Exactly solvable pieces for the spin-3/2 Heisenberg model on the J₁–J₂ face-centred cubic lattice, J = (1, 1/3)

Spins 3/2 sit on the infinite J₁–J₂ face-centred cubic lattice. Its 3D cell has one site (A), and A(1,0,0) is A shifted by (1,0,0) cells. Each cell's nine bonds form two symmetry classes:
class 1, J₁ = 1: A–A(1,0,0), A–A(0,1,0), A–A(0,0,1), A–A(1,−1,0), A–A(1,0,1), A–A(0,1,1) (first neighbours, making a connected net)
class 2, J₂ = 1/3: A–A(1,1,1), A–A(1,−1,1), A–A(1,−1,−1) (second neighbours, making separate nets)
H = Σ J Sᵢ·Sⱼ counts each bond once, with ħ = 1. Bound the ground-state energy per site, e.

Decimal bounds are rounded outwards (lower ones down, upper ones up). Gaps and percentages come from the printed numbers.

Let cₖ be the mean of ⟨S·S⟩ over class k. The classes have 6 and 3 bonds per site, so e = 6c₁ + c₂. An operator inequality on a small piece, averaged over its symmetry copies, constrains c₁ and c₂ in any state. Minimizing e under such constraints gives a lower bound. A piece's sites are numbered as listed, and a sum of spins shares its letter with its quantum number.

Single bonds allow −15/4 ≤ c₁, c₂ ≤ 9/4, so e ≥ −105/4, with the optimum c = (−15/4, −15/4).

Stars.
(a) On the twelve-arm star {A, A(1,0,0), A(−1,0,0), A(0,1,0), A(0,−1,0), A(0,0,1), A(0,0,−1), A(1,−1,0), A(−1,1,0), A(1,0,1), A(−1,0,−1), A(0,1,1), A(0,−1,−1)}, K = S₂+…+S₁₃ and T = S₁+K give S₁·K = (1/2)T(T+1) − (1/2)K(K+1) − 15/8, with minimum −57/2 at (K, T) = (18, 33/2) (next −27 at (17, 31/2), then −51/2 at (16, 29/2)). Its twelve bonds of class 1 give 12c₁ ≥ −57/2, which the last optimum's −45 violates.
(b) On the 18-arm star {A, A(1,0,0), A(−1,0,0), A(0,1,0), A(0,−1,0), A(0,0,1), A(0,0,−1), A(1,−1,0), A(−1,1,0), A(1,0,1), A(−1,0,−1), A(0,1,1), A(0,−1,−1), A(1,1,1), A(1,−1,1), A(1,−1,−1), A(−1,1,1), A(−1,1,−1), A(−1,−1,−1)}, K = S₂+…+S₁₉ and T = S₁+K give S₁·K = (1/2)T(T+1) − (1/2)K(K+1) − 15/8, with minimum −42 at (K, T) = (27, 51/2) (next −81/2 at (26, 49/2), then −39 at (25, 47/2)). Its twelve class-1 and six class-2 bonds give 12c₁ + 6c₂ ≥ −42, which the last optimum's −135/2 violates.
By (a) and (b), e = (1/3)(12c₁) + (1/6)(12c₁ + 6c₂) ≥ −19/2 − 7 = −33/2, now at c = (−19/8, −9/4).

Simplices.
(c) On the tetrahedron {A, A(1,0,0), A(0,1,0), A(0,0,−1)}, T = S₁+S₂+S₃+S₄ gives S₁·S₂ + S₁·S₃ + S₁·S₄ + S₂·S₃ + S₂·S₄ + S₃·S₄ = (1/2)T(T+1) − 15/2, with minimum −15/2 at T = 0 (next −13/2 at 1, then −9/2 at 2). Its six bonds of class 1 give 6c₁ ≥ −15/2, which the last optimum's −57/4 violates.
(d) On the 6-site simplex {A, A(1,0,0), A(0,0,−1), A(1,−1,0), A(0,−1,−1), A(1,−1,−1)}, T = S₁+…+S₆ gives (the sum of all pairs' products among S₁, S₂, S₃, S₄, S₅, S₆) = (1/2)T(T+1) − 45/4, with minimum −45/4 at T = 0 (next −41/4 at 1, then −33/4 at 2). Its twelve class-1 and three class-2 bonds give 12c₁ + 3c₂ ≥ −45/4, which the last optimum's −141/4 violates.
By (c) and (d), e = (1/3)(6c₁) + (1/3)(12c₁ + 3c₂) ≥ −5/2 − 15/4 = −25/4, now at c = (−5/4, 5/4).

Complete multipartite pieces gain nothing, as c = (−5/4, 5/4) still satisfies all 13 inequalities kept for these pieces, which aren't listed here.

Pieces with weighted inner bonds.
(e) On the 6-site piece {A, A(1,0,0), A(0,1,0), A(0,0,−1), A(1,−1,0), A(1,0,1)}, K = S₁+S₂, L = S₃+S₄, M = S₅+S₆, N = L+M and T = K+N give 4K·N + 5S₅·S₆ + 5S₃·S₄ + 5S₁·S₂ = 2T(T+1) − 2N(N+1) + (5/2)M(M+1) + (5/2)L(L+1) + (1/2)K(K+1) − 225/4, with minimum −225/4 at (K, L, M, N, T) = (0, 0, 0, 0, 0) and (3, 2, 2, 4, 1) (next −221/4 at (2, 1, 1, 2, 0)). Its eleven bonds of class 1, counted with their weights, give 47c₁ ≥ −225/4, which the last optimum's −235/4 violates.
(f) On the 7-site piece {A, A(1,0,0), A(0,1,0), A(0,0,−1), A(1,0,1), A(0,1,1), A(1,1,1)}, K = S₁+S₂+S₃, L = S₅+S₆+S₇, M = S₄+L and T = K+M give 8K·M + 11(S₅·S₆ + S₅·S₇ + S₆·S₇) + 11(S₁·S₂ + S₁·S₃ + S₂·S₃) = 4T(T+1) − 4M(M+1) + (11/2)L(L+1) + (3/2)K(K+1) − 495/4, with minimum −135 at (K, L, M, T) = (3/2, 1/2, 2, 1/2) and (5/2, 3/2, 3, 1/2) (next −261/2 at (3/2, 3/2, 3, 3/2)). Its 15 class-1 and three class-2 bonds, counted with their weights, give 138c₁ + 24c₂ ≥ −135, which the last optimum's −285/2 violates.
By (e) and (f), e = (1/188)(47c₁) + (1/24)(138c₁ + 24c₂) ≥ −225/752 − 45/8 = −4455/752, now at c = (−225/188, 945/752).

Trial states give upper bounds.
Point the spins in a plane, and turn them by 90°, 180° and 90° per cell along the three axes. Then c₁ = (3/2)cos 90° + (3/4)cos 180° and c₂ = (3/2)cos 0° + (3/4)cos 180°, so e ≤ −15/4 = −3.75.
Put A up, reversing with each step along the third axis. Then 3 of 6 and 3 of 3 bonds are antiparallel, so c = (0, −9/4) and e ≤ −9/4 = −2.25.
On each antiparallel bond of class 1, with i up and j down, now apply exp(−2iθ SˣᵢSʸⱼ), and write s = sin θ, u = cos θ. These gates commute, and a partner of spin S shortens a site's mean spin by u^(2S). Summing 2S over a site's partners gives m = 18. With g = uᵐ⁻¹, a gated bond's ⟨S·S⟩ is multiplied by gᵢgⱼ + s(gᵢ + gⱼ), and any other's by u^(2S) for each partner that its ends don't share:
  c₁ = (9/8)u²⁴ − (9/8)u³⁴ − (9/4)su¹⁷
  c₂ = −(9/4)u³⁶
At s = 0.09, c ≈ (−0.1483, −1.9436) and e ≤ −2.8334.

Each row keeps the pieces above it, except in the last column. Gaps run from the exact fractions above to the −15/4 of the coplanar state, relative to its magnitude.
pieces added | inequalities kept for these pieces (the strongest for each left side) | e ≥ | gap | e ≥ from these and single bonds
single bonds | 4 | −26.2500 | 600% | −26.2500
stars | 4 | −16.5000 | 340% | −16.5000
simplices | 4 | −6.2500 | 67% | −6.2500
complete multipartite pieces | 13 | −6.2500 | 67% | −8.4808
pieces with weighted inner bonds | 496 | −5.9243 | 58% | −5.9243
The last column also rests on:
  11c₁ + 2c₂ ≥ −63/4, from equal weights on the complete multipartite graph of 1 + 1 + 2 + 2 sites {A, A(1,−1,0), A(1,0,0), A(0,−1,0), A(1,0,1), A(0,−1,−1)}
  12c₁ + c₂ ≥ −63/4, from equal weights on the complete multipartite graph of 1 + 1 + 2 + 2 sites {A, A(1,1,1), A(1,0,0), A(0,1,1), A(0,1,0), A(1,0,1)}
  for complete multipartite pieces, e = (6/13)(11c₁ + 2c₂) + (1/13)(12c₁ + c₂) ≥ −189/26 − 63/52 = −441/52
Of the inequalities kept in all rows together, 509 aren't printed above, as no bound in the table needs them.

So −5.9243 ≤ e ≤ −3.7500. The coplanar state, with c = (−3/4, 3/4), leaves slack 21 in (e) and 99/2 in (f). Multiplied by 1/188 and 1/24, that is 5% and 95% of the gap of 1635/752. With e ≤ −15/4, single bonds and the lettered inequalities force −1.197 ≤ c₁ ≤ 0.000.

Varying J₂ alone also uses:
  6c₂ ≥ −15, from equal weights on the six-arm star {A, A(1,1,1), A(1,−1,1), A(1,−1,−1), A(−1,1,1), A(−1,1,−1), A(−1,−1,−1)}
The bound is then a broken line:
J₂ | optimal c | e ≥
0 to 8/23 | (−225/188, 945/752) | −675/94 + (2835/752)J₂
8/23 to 1/2 | (−15/14, 15/28) | −45/7 + (45/28)J₂
1/2 to 2 | (−5/16, −5/2) | −15/8 − (15/2)J₂